Width of the first band of the optical superlattice 10 cos 2x + 6 cos 8x

An atom on the infinite line has H = −d²/dx² + V with V = 10 cos 2x + 6 cos 8x, of period π, in recoil units. Bound the width of band 1, counting the lowest as 1.

Bounds are rounded outwards (lower ones down, upper ones up). Percentages, and bounds on the width for this V, come from the printed numbers.

V is even, so by Floquet theory gap n lies between the levels aₙ and bₙ that grow out of cos nx and sin nx. Band 1 runs from a₀ to min(a₁, b₁), and bounding all three as below shows that these are a₀ and b₁. Subdividing the period proves V ≥ v = −13.4, against −16 from the amplitudes alone.

a₀ is the lowest level among 1, cos 2x, cos 4x, …, where
V × 1 = 10 cos 2x + 6 cos 8x
V cos 2x = 5 + 5 cos 4x + 3 cos 6x + 3 cos 10x
V cos 4x = 5 cos 2x + 3 cos 4x + 5 cos 6x + 3 cos 12x
V cos 6x = 3 cos 2x + 5 cos 4x + 5 cos 8x + 3 cos 14x
V cos 8x = 3 + 5 cos 6x + 5 cos 10x + 3 cos 16x
Twice the mean of f(H − E)g, for f and g up to cos 8x, is the matrix

  [−2E, 10, 0, 0, 6]
  [10, 4 − E, 5, 3, 0]
  [0, 5, 19 − E, 5, 0]
  [0, 3, 5, 36 − E, 5]
  [6, 0, 0, 5, 64 − E]

At E = −5.94 its pivots in Gaussian elimination (exact in sign) are 11.9, 1.52, 8.52, 33.3 and −0.0305. As one is negative, min–max gives a₀ < −5.94. On the omitted waves H − E ≥ q² + v − E, where q ≥ 10 is the wave number. So the Schur complement is at least the matrix minus Σ uuᵀ/(q² + v − E), with u each wave's column of couplings. For the lower bound take E = −5.99:

omitted | u | denominator
cos 10x | (0, 3, 0, 0, 5) | 100 − 13.4 + 5.99 = 92.59
cos 12x | (0, 0, 3, 0, 0) | 144 − 13.4 + 5.99 = 136.59
cos 14x | (0, 0, 0, 3, 0) | 196 − 13.4 + 5.99 = 188.59
cos 16x | (0, 0, 0, 0, 3) | 256 − 13.4 + 5.99 = 248.59

The entries that change are
(2, 2): 9.99 − 9/92.59 ≈ 9.892797
(2, 5): 0 − 15/92.59 ≈ −0.162005
(3, 3): 24.99 − 9/136.59 ≈ 24.924109
(4, 4): 41.99 − 9/188.59 ≈ 41.942277
(5, 5): 69.99 − 25/92.59 − 9/248.59 ≈ 69.683788

The pivots become 12.0, 1.55, 8.75, 33.6 and 0.208. As none is negative, a₀ ≥ −5.99.

b₁ is the lowest level among sin x, sin 3x, sin 5x, …, where
V sin x = −5 sin x + 5 sin 3x − 3 sin 7x + 3 sin 9x
V sin 3x = 5 sin x + 2 sin 5x + 3 sin 11x
V sin 5x = 2 sin 3x + 5 sin 7x + 3 sin 13x
V sin 7x = −3 sin x + 5 sin 5x + 5 sin 9x + 3 sin 15x
V sin 9x = 3 sin x + 5 sin 7x + 5 sin 11x + 3 sin 17x
Up to sin 9x the matrix is

  [−4 − E, 5, 0, −3, 3]
  [5, 9 − E, 2, 0, 0]
  [0, 2, 25 − E, 5, 0]
  [−3, 0, 5, 49 − E, 5]
  [3, 0, 0, 5, 81 − E]

At E = −5.963 its pivots are 1.96, 2.23, 29.2, 24.0 and −0.0635. As one is negative, b₁ < −5.963. For the lower bound take E = −5.975:

omitted | u | denominator
sin 11x | (0, 3, 0, 0, 5) | 121 − 13.4 + 5.975 = 113.575
sin 13x | (0, 0, 3, 0, 0) | 169 − 13.4 + 5.975 = 161.575
sin 15x | (0, 0, 0, 3, 0) | 225 − 13.4 + 5.975 = 217.575
sin 17x | (0, 0, 0, 0, 3) | 289 − 13.4 + 5.975 = 281.575

The entries that change are
(2, 2): 14.975 − 9/113.575 ≈ 14.89576
(2, 5): 0 − 15/113.575 ≈ −0.13207
(3, 3): 30.975 − 9/161.575 ≈ 30.91930
(4, 4): 54.975 − 9/217.575 ≈ 54.93363
(5, 5): 86.975 − 25/113.575 − 9/281.575 ≈ 86.72292

The pivots become 1.98, 2.24, 29.1, 24.5 and 0.302. As none is negative, b₁ ≥ −5.975.

So −0.035 ≤ b₁ − a₀ ≤ 0.027, which gives no useful lower bound on the width. With other numbers of waves in each sector:

waves | a₀ | b₁ | uncertainty/width | time
1 | [−14, 1] | [−9.4, −3.9] | 2.0×10⁵% | 3 ms
2 | [−6.8, −5.3] | [−6.04, −5.70] | 1.8×10⁴% | 2 ms
3 | [−6.02, −5.73] | [−6.02, −5.71] | 5802% | 3 ms
4 | [−6.02, −5.77] | [−6.00, −5.85] | 3868% | 3 ms
5 | [−5.990, −5.940] | [−5.975, −5.963] | 600% | 3 ms
6 | [−5.9840, −5.9822] | [−5.97344, −5.97322] | 20% | 2 ms
7 | [−5.98377, −5.98361] | [−5.97343, −5.97326] | 3.2% | 2 ms
8 | [−5.98377, −5.98365] | [−5.973421, −5.973373] | 1.6% | 3 ms
9 | [−5.983761, −5.983747] | [−5.9734186, −5.9734161] | 0.16% | 2 ms
10 | [−5.98375967, −5.98375940] | [−5.97341846, −5.97341844] | 0.0028% | 3 ms

The width therefore lies in [0.01034094, 0.01034123], about 1.0% of the free value 1 − 0.

A band's Wannier function is centred on x = 0 if its two edges have the same parity, and on π/2 otherwise (Kohn, Zak). Certified with up to 24 waves, and rounded outwards:

band | bottom | top | centre
1 | a₀ ≥ −5.984 | b₁ ≤ −5.973 | π/2
2 | a₁ ≥ 0.853 | b₂ ≤ 1.013 | π/2
3 | a₂ ≥ 7.812 | a₃ ≤ 10.261 | 0

Changing one amplitude:

amplitude of cos 8x | width of band 1
−6 | [0.00835, 0.00836]
0 | [0.00996, 0.00997]
3 | [0.0103, 0.0104]
6 | [0.0103, 0.0104]
12 | [0.00943, 0.00944]
18 | [0.00771, 0.00772]